22 particles with the Coulomb repulsion 1/r in a periodic 3D cell

22 identical classical particles lie in a periodic cell of volume 22, which is a 1 : 1 : √2 box. They and their images interact by v(r) = 1/r, in a uniform neutralizing background. Enclose e₀, the least value of the energy per particle e.

Bounds, including those on the frustration, are rounded outwards (lower ones down, upper ones up). Gaps come from the printed bounds.

The edges are 2.496, 2.496, 3.53, and the wave exp(2πik·x) with indices (n₁ n₂ n₃) has k² = q/12.463, where q = 2n₁² + 2n₂² + n₃². Take Ewald's split v = s + w with s = erfc(√π r)/r, and let a hat denote the Fourier transform. Then e = b + ½ Σ s(r) + ½ Σ m ŵ(k). The first sum is over a particle's partners and images, averaged over particles, and the second over k ≠ 0, with m = |Σ exp(2πik·x)|²/484. The constant is b = [−ŝ(0) − w(0)]/2 = −1.5. Both sums are nonnegative, and a particle's own images give 3.14×10⁻¹⁰, so e₀ ≥ −1.5000.

A Bravais lattice fits if its reciprocal basis has integer indices with determinant ±22. The best found are:
basis | q | first three r (partners) | ½ Σ s | ½ Σ m ŵ | e, at most
(0 2 2) (1 −2 2) (2 2 −1) | 12, 14, 17 | 0.989 (2), 1.04 (2), 1.14 (2) | 0.031475 | 0.035122 | −1.43340
(2 0 −2) (1 1 3) (0 2 −3) | 12, 13, 17 | 0.989 (2), 1.04 (2), 1.123 (2) | 0.03235 | 0.03675 | −1.4309
(1 −2 1) (2 2 0) (0 2 3) | 11, 16, 17 | 1.015 (2), 1.021 (2), 1.094 (2) | 0.03224 | 0.03777 | −1.4299
(0 2 −2) (1 2 2) (2 −1 −2) | 12, 14, 14 | 0.989 (2), 1.04 (2), 1.076 (2) | 0.0331 | 0.0372 | −1.4297
The best of 304 numerical descents is lower by 0.00254. A particle's nearest partners average 0.091 at 0.93, 0.18 at 0.97, 0.36 at 0.99, 1.82 at 1.03–1.05, 3.45 at 1.07–1.11 and 0.82 at 1.14–1.15, and its verified energy gives e₀ ≤ −1.43594.

Following Delsarte and Yudin, move a function g(x) = Σ g_k cos(2πk·x)/22 from the first sum to the second. Both stay nonnegative if g lies below s summed over images and g_k ≥ −ŵ(k), and the bound rises by [g₀ − g(0)]/2. Linear programs find g, and Taylor bounds on boxes prove the inequality. Gaps are relative to the 0.0641 between b and the upper bound. Unused waves have g_k = 0, so their ½ Σ m ŵ is dropped, which is listed for the best trial on the same scale. The relaxed (dual) optimum can give an unused wave an impossible m ≤ −0.002, and the first with k² < 5.5 is named.
q up to | waves | lower bound | gap | dropped | violated | seconds
4 | 20 | −1.4961 | 94% | 53% | m(1 1 1) = −0.50 | 0.3
9 | 58 | −1.4773 | 65% | 51% | m(2 1 0) = −0.28 | 0.4
14 | 122 | −1.4651 | 45% | 14% | m(2 2 1) = −0.031 | 0.5
30 | 358 | −1.44415 | 13% | under 0.1% | m(2 2 4) = −0.017 | 0.99
45 | 656 | −1.44344 | 12% | under 0.1% | m(0 0 7) = −0.17 | 2.4
59 | 998 | −1.44338 | 12% | under 0.1% | m(3 3 5) = −0.0089 | 2.8
So −1.44338 ≤ e₀ ≤ −1.43594.

Some waves of the best certificate, with m averaged over those related by symmetry (uncertified; 0 means zero within the solvers' tolerance):
indices | number | q | k | ŵ | ŵ + g_k | m, relaxed | m, trial
(0 0 1) | 2 | 1 | 0.283 | 3.08 | 3.10 | 0 | 8×10⁻⁷
(1 0 0) | 4 | 2 | 0.401 | 1.20 | 1.20 | 0 | 1×10⁻⁵
(1 0 1) | 8 | 3 | 0.491 | 0.621 | 0.609 | 0 | 4×10⁻⁵
(1 1 2) | 8 | 8 | 0.801 | 0.0660 | 0.0428 | 0 | 0.0013
(0 0 3) | 2 | 9 | 0.850 | 0.0456 | 0.0322 | 0 | 0.0002
(2 0 1) | 8 | 9 | 0.850 | 0.0456 | 0.0242 | 0 | 0.0025
(2 1 0) | 8 | 10 | 0.896 | 0.0319 | 0.0116 | 0 | 0.0051
(1 0 3) | 8 | 11 | 0.939 | 0.0225 | 0.0062 | 0 | 0.0089
(2 1 1) | 16 | 11 | 0.939 | 0.0225 | 0.0038 | 0 | 0.0014
(2 0 2) | 8 | 12 | 0.981 | 0.0161 | 0.0013 | 0 | 0.016
(1 1 3) | 8 | 13 | 1.021 | 0.0115 | 1.6×10⁻⁵ | 0 | 0.16
(2 1 2) | 16 | 14 | 1.060 | 0.00831 | 0 | 0.26 | 0.21
(0 0 4) | 2 | 16 | 1.133 | 0.00439 | 0 | 0.49 | 0.14
(2 2 0) | 4 | 16 | 1.133 | 0.00439 | 0 | 0.29 | 0.020
(2 0 3) | 8 | 17 | 1.168 | 0.00321 | 0 | 0.29 | 0.043
(2 2 1) | 8 | 17 | 1.168 | 0.00321 | 0 | 0.061 | 0.24
(1 0 4) | 8 | 18 | 1.202 | 0.00236 | 0 | 0.069 | 0.033
(3 0 0) | 4 | 18 | 1.202 | 0.00236 | 0 | 0.050 | 0.0074
(2 1 3) | 16 | 19 | 1.235 | 0.00174 | 0 | 0.020 | 0.018
(3 0 1) | 8 | 19 | 1.235 | 0.00174 | 0 | 0.15 | 0.36
(2 1 5) | 16 | 35 | 1.676 | 1.67×10⁻⁵ | 0.00028 | 0 | 0.15
Over all waves, and from unrounded values, the trial's ½ Σ (ŵ + g_k) m is 43% of the gap, with 4% from (2 1 5), and its pairs' s − g is the rest.

The infinite bcc crystal has e = −1.44423. This cell provably frustrates it, by between 0.00085 and 0.0083 per particle.